Temple's inequality by Wick ordering in two dimensions

(a) A particle in two dimensions has H = −∇² + V with V = x⁴/4 − x²y² + 2y⁴ + x² + y² (ħ²/2m = 1). E₀ is its lowest energy. Enclose E₀ from the mean and variance of H in a Gaussian.
(b) As in (a), with V = x⁴/2 − x²y² + 2y⁴ + x² + y².
(c) As in (a), with V = x⁴ − x²y² + 2y⁴ + x² + y².

Bounds are rounded outwards (lower ones down, upper ones up), and energy variances are rounded up. Gaps and percentages come from the rounded numbers as printed.

(a) The ground state is unchanged by every reversal of coordinates that keeps V; let E₁ be the next such level. With V₀ = x² + 9y²/4,
  V − V₀ = (1/4)(x² − 2y²)² + (y² − 5/8)² − 25/64
V₀'s first such excited state is the one that grows as x² times its Gaussian, at 1 + 3/2 + 2 + 2 = 13/2, so E₁ ≥ 13/2 − 25/64 > 61/10 = ρ. If E₁ ≥ ρ, then (H − E₀)(H − ρ) ≥ 0, so a state of mean energy η < ρ and variance σ² gives Temple's bounds η − σ²/(ρ − η) ≤ E₀ ≤ η.

If a Gaussian φ² gives x the variance α, the Wick powers :x²: = x² − α, :x³: = x³ − 3αx and :x⁴: = x⁴ − 6αx² + 3α² are orthogonal, with ⟨(:xⁿ:)²⟩ = n!αⁿ. Mixed powers are their products. In them, the constant term of Hφ/φ is η and the rest gives σ².

Take φ = e^(−x²/2 − y²), with variances (1/2, 1/4). Then
  Hφ/φ = x⁴/4 − x²y² + 2y⁴ − 3y² + 3
    = (1/4):x⁴: − :x²y²: + 2:y⁴: + (1/2):x²: − (1/2):y²: + 43/16
  σ² = (1/4)²(3/2) + (1/16) + 2²(3/32) + (1/2)²(1/2) + (1/2)²(1/8) ≤ 0.688
with 55% of that from :y⁴:. So η = 43/16 and E₀ ≥ 43/16 − 0.688/(61/10 − 43/16) > 2.485.

Take φ = e^(−2x²/3 − y²), with variances (3/8, 1/4). Then
  Hφ/φ = x⁴/4 − x²y² + 2y⁴ − 7x²/9 − 3y² + 10/3
    = (1/4):x⁴: − :x²y²: + 2:y⁴: − (67/144):x²: − (3/8):y²: + 2057/768
  σ² = (1/4)²(243/512) + (9/256) + 2²(3/32) + (67/144)²(9/32) + (3/8)²(1/8) ≤ 0.519
with 72% of that from :y⁴:. So η = 2057/768 and E₀ ≥ 2057/768 − 0.519/(61/10 − 2057/768) > 2.526.

So 2.526 ≤ E₀ ≤ 2.679, a gap of 5.8% of the zero-point energy. Numerically (uncertified) E₀ ≈ 2.6367. On the same scale the lower bounds 2.485 and 2.526 miss it by 5.8% and 4.2%, and the upper bounds 2.688 and 2.679 by 1.9% and 1.6%.

(b) With V₀ = 9x²/4 + 9y²/4,
  V − V₀ = (1/2)(x² − y² − 5/4)² + (3/2)(y² − 5/6)² − 175/96
V₀'s first such excited state is the one that grows as x² times its Gaussian, at 3/2 + 3/2 + 3 + 3 = 9, so E₁ ≥ 9 − 175/96 > 71/10 = ρ.

Take φ = e^(−x² − y²), with variances (1/4, 1/4). Then
  Hφ/φ = x⁴/2 − x²y² + 2y⁴ − 3x² − 3y² + 4
    = (1/2):x⁴: − :x²y²: + 2:y⁴: − (5/2):x²: − (1/4):y²: + 93/32
  σ² = (1/2)²(3/32) + (1/64) + 2²(3/32) + (5/2)²(1/8) + (1/4)²(1/8) ≤ 1.21
with 65% of that from :x²:. So η = 93/32 and E₀ ≥ 93/32 − 1.21/(71/10 − 93/32) = 25549/9760 > 2.617.

Take φ = e^(−3x²/4 − y²), with variances (1/3, 1/4). Then
  Hφ/φ = x⁴/2 − x²y² + 2y⁴ − 5x²/4 − 3y² + 7/2
    = (1/2):x⁴: − :x²y²: + 2:y⁴: − (1/2):x²: − (1/3):y²: + 67/24
  σ² = (1/2)²(8/27) + (1/36) + 2²(3/32) + (1/2)²(2/9) + (1/3)²(1/8) ≤ 0.547
with 69% of that from :y⁴:. So η = 67/24 and E₀ ≥ 67/24 − 0.547/(71/10 − 67/24) > 2.664.

So 2.664 ≤ E₀ ≤ 2.792, a gap of 4.7% of the zero-point energy. Numerically (uncertified) E₀ ≈ 2.7513. On the same scale the lower bounds 2.617 and 2.664 miss it by 4.9% and 3.2%, and the upper bounds 2.907 and 2.792 by 5.7% and 1.5%.

(c) With V₀ = 9x²/4 + 9y²/4,
  V − V₀ = (x² − y²/2 − 5/8)² + (7/4)(y² − 15/28)² − 25/28
V₀'s first such excited state is the one that grows as x² times its Gaussian, at 3/2 + 3/2 + 3 + 3 = 9, so E₁ ≥ 9 − 25/28 > 81/10 = ρ.

Take φ = e^(−x² − y²), with variances (1/4, 1/4). Then
  Hφ/φ = x⁴ − x²y² + 2y⁴ − 3x² − 3y² + 4
    = :x⁴: − :x²y²: + 2:y⁴: − (7/4):x²: − (1/4):y²: + 3
  σ² = (3/32) + (1/64) + 2²(3/32) + (7/4)²(1/8) + (1/4)²(1/8) ≤ 0.875
with 44% of that from :x²:. So η = 3 and E₀ ≥ 3 − 0.875/(81/10 − 3) = 577/204 > 2.828.

Take φ = e^(−5x²/6 − y²), with variances (3/10, 1/4). Then
  Hφ/φ = x⁴ − x²y² + 2y⁴ − 16x²/9 − 3y² + 11/3
    = :x⁴: − :x²y²: + 2:y⁴: − (41/180):x²: − (3/10):y²: + 443/150
  σ² = (243/1250) + (9/400) + 2²(3/32) + (41/180)²(9/50) + (3/10)²(1/8) ≤ 0.613
with 61% of that from :y⁴:. So η = 443/150 and E₀ ≥ 443/150 − 0.613/(81/10 − 443/150) > 2.834.

So 2.834 ≤ E₀ ≤ 2.954, a gap of 4.1% of the zero-point energy. Numerically (uncertified) E₀ ≈ 2.9168. On the same scale the lower bounds 2.828 and 2.834 miss it by 3.0% and 2.8%, and the upper bounds 3.000 and 2.954 by 2.9% and 1.3%.